Second-order bounds on the dipole moment μ_z of CBr⁺

CBr⁺ has a bond of 1.70 Å, with z pointing from C to Br. Ĥ is the Coulomb Hamiltonian of 10 electrons (30 more are frozen) in 8 orbitals: 8σ² 9σ² 10σ² 4π⁴ of Hartree–Fock (RHF) in cc-pVTZ, and the 3 virtual combinations closest to the STO-3G space. Its rounded integrals define a finite-basis problem, not the continuum one. Energies are in Eh, with totals counted from E(RHF) = −2609.873 Eh. The Fock levels are 8σ −1.459 (69% on Br), 9σ −1.066 (56% on Br), 10σ −0.793 (74% on C), 4π −0.788 (84% on Br), 5π −0.208 (84% on C) and 11σ 0.076 (51% on C). Percentages are uncertified weights of orbitals on atoms and, below, of vectors in excitations i → a of the RHF determinant (only the largest are listed).

ψ is the lowest of 328 ¹A₁ states (in C₂v), and A is the dipole moment μ_z, Σqz over all charges q, about the centre of nuclear charge (in D). Operators are projected on these states. Enclose ⟨A⟩ in ψ with a width quadratic in the error of the trial states φ: configuration interaction truncated by excitation rank. A sharp floor under the second level may be used. Bounds are rounded outwards. Widths are taken from the printed bounds; other table entries, intermediate steps and diagnostics use unrounded values.

As exceptions, shares of the width and ratios quoted in the text come from the printed numbers. The bound s on the sine of φ's angle to ψ is rounded up.

The one-electron matrix of A has the rounded eigenvalues −3.87, −0.89 (×2), 0.98, 5.16, 6.88 (×2), 9.15, and the frozen electrons add −19.51. Filling the unrounded ones from either end with 5 pairs gives A₋ = −18.6 ≤ A ≤ A₊ = 38.7. The second ¹A₁ level (85% 4π → 5π), rounded down, is β = 0.136. A verified Cholesky factorization of Ĥ − β plus a rank-one term proves that only ψ lies below it (this step needs the whole matrix, and is not timed below). Let E and a be the means in φ, r = (Ĥ − E)φ, σ = ‖r‖ and f = (A − a)φ. By Temple and Eckart, the sine of φ's angle to ψ is at most s = σ/√(σ² + (β − E)²).

For x ⊥ φ, subtracting [Ĥ, |x⟩⟨φ| − |φ⟩⟨x|] from A leaves ⟨A⟩ unchanged since ψ is an eigenstate (the hypervirial theorem). In φ, the mean becomes a′ = a − 2⟨r, x⟩ and the spread ρ = ‖f − Kx‖, where K is Ĥ − E projected off φ. Splitting ψ along and across φ then puts ⟨A⟩ between a′ ∓ 2sρ + s²(A∓ − a′ ∓ 2σ‖x‖), and solving Kx ≈ f removes the term linear in s.

CISDTQ5 has E = −0.0949 and σ = 0.01072, so s = 0.01072/√(0.01072² + 0.2309²) ≈ 0.0464. It has a = −0.097, ‖f‖ = 6.115 and ⟨r, f⟩ = 0.000439. On f, K has mean 0.65531 and root mean square 0.68383, so the best multiple is x = (0.65531/0.68383²) f = 1.40 f, with ρ = 6.115×√(1 − (0.65531/0.68383)²) ≈ 1.75. With x minimizing ρ among m vectors f, Kf, …:
m | ms | ρ | ‖x‖ | a′ | 2sρ | lower | upper
0 | – | 6.11 | 0 | −0.097 | 0.567 | −0.8 | 0.6
1 | 1 | 1.75 | 8.57 | −0.099 | 0.162 | −0.31 | 0.15
2 | 5 | 1.16 | 9.50 | −0.096 | 0.107 | −0.25 | 0.10
4 | 8 | 0.561 | 10.3 | −0.098 | 0.0520 | −0.20 | 0.04
8 | 12 | 0.104 | 10.9 | −0.098 | 0.00966 | −0.15 | 0.00
16 | 17 | 0.00125 | 10.9 | −0.097 | 0.000116 | −0.14 | −0.01

At m = 16 the bounds are −0.097 − 0.000116 − 0.00215×(18.50 + 0.23) and −0.097 + 0.000116 + 0.00215×(38.80 + 0.23). The two terms in ρ are then 0.18% of the width, against 81% at m = 0. The last x is 67% 4π → 5π and 16% 10σ → 11σ, and its largest contributions to a′ − a are 0.00045 (9σ² 10σ² 4π² → 5π⁴ 11σ²), −0.00042 (10σ² 4π⁴ → 5π⁴ 11σ²) and 0.00017 (8σ 9σ 10σ² 4π² → 5π⁴ 11σ²).

Diagonalization gives −0.10, from which these errors are counted. Each row uses the first m within 15% of its best width, and the last column divides its width by 0.688, the distance from RHF's −0.785 to the uncertified true −0.097 (A₋ or A₊ marks a bound no better than that):
φ | dimension | σ | s | error of a | of the last a′ | width at m = 0 | m used | lower | upper | relative width
RHF | 1 | 0.335 | 0.927 | −0.69 | 0.67 | 57 | 0 | A₋ | A₊ | 83
CISD | 44 | 0.143 | 0.543 | 0.16 | −0.016 | 32 | 4 | −8 | 14 | 32
CISDT | 127 | 0.0874 | 0.360 | −0.074 | 0.0011 | 18 | 4 | −3.2 | 5.7 | 13
CISDTQ | 251 | 0.0375 | 0.161 | −0.0042 | −0.0015 | 5.5 | 8 | −0.7 | 1.0 | 2.5
CISDTQ5 | 309 | 0.0107 | 0.0464 | 2.1×10⁻⁵ | −8.0×10⁻⁵ | 1.4 | 16 | −0.14 | −0.01 | 0.19

For RHF the commutator gains less than 15%. From CISD to CISDTQ5, s falls 12-fold, the plain width 23-fold and the corrected one 170-fold. The RHF value, −0.785, is first excluded by CISDTQ, and CISDTQ5 proves that correlation in this space raises ⟨A⟩ by 0.64 to 0.78 D. ⟨A⟩ is negative, as CISDTQ5 is the first to prove. Of the uncertified shift, 0.688, changes of occupation (chiefly 9σ −0.032, 10σ −0.065, 4π −0.093, 5π +0.159 and 11σ +0.040) supply 0.540. The other 0.148 is off-diagonal, A_pq times the density matrix, with its largest terms from 4π–5π (4×2.87×0.0800 ≈ 0.92), 10σ–11σ (2×3.22×(−0.0812) ≈ −0.52) and 9σ–10σ (2×4.19×(−0.0198) ≈ −0.17).

Changing C–Br from 1.70 Å, with new orbitals, CISDTQ5 gives:
C–Br | RHF | range | s | m | ρ | a′ | lower | upper
1.50 Å | 0.77 | [−17.6, 34.3] | 0.027 | 8 | 0.040 | 1.191 | 1.176 | 1.216
2.00 Å | −3.12 | [−20.8, 44.9] | 0.093 | 16 | 0.0035 | −2.00 | −2.17 | −1.59
2.30 Å | −4.85 | [−23.6, 51] | 0.12 | 16 | 0.021 | −3.65 | −3.91 | −2.95
2.70 Å | −5.54 | [−27.8, 58.8] | 0.14 | 16 | 0.18 | −5.3 | −5.8 | −4.1

So ⟨A⟩ falls at each step from 1.50 Å to 2.70 Å, and it has opposite signs at 1.50 Å and 1.70 Å.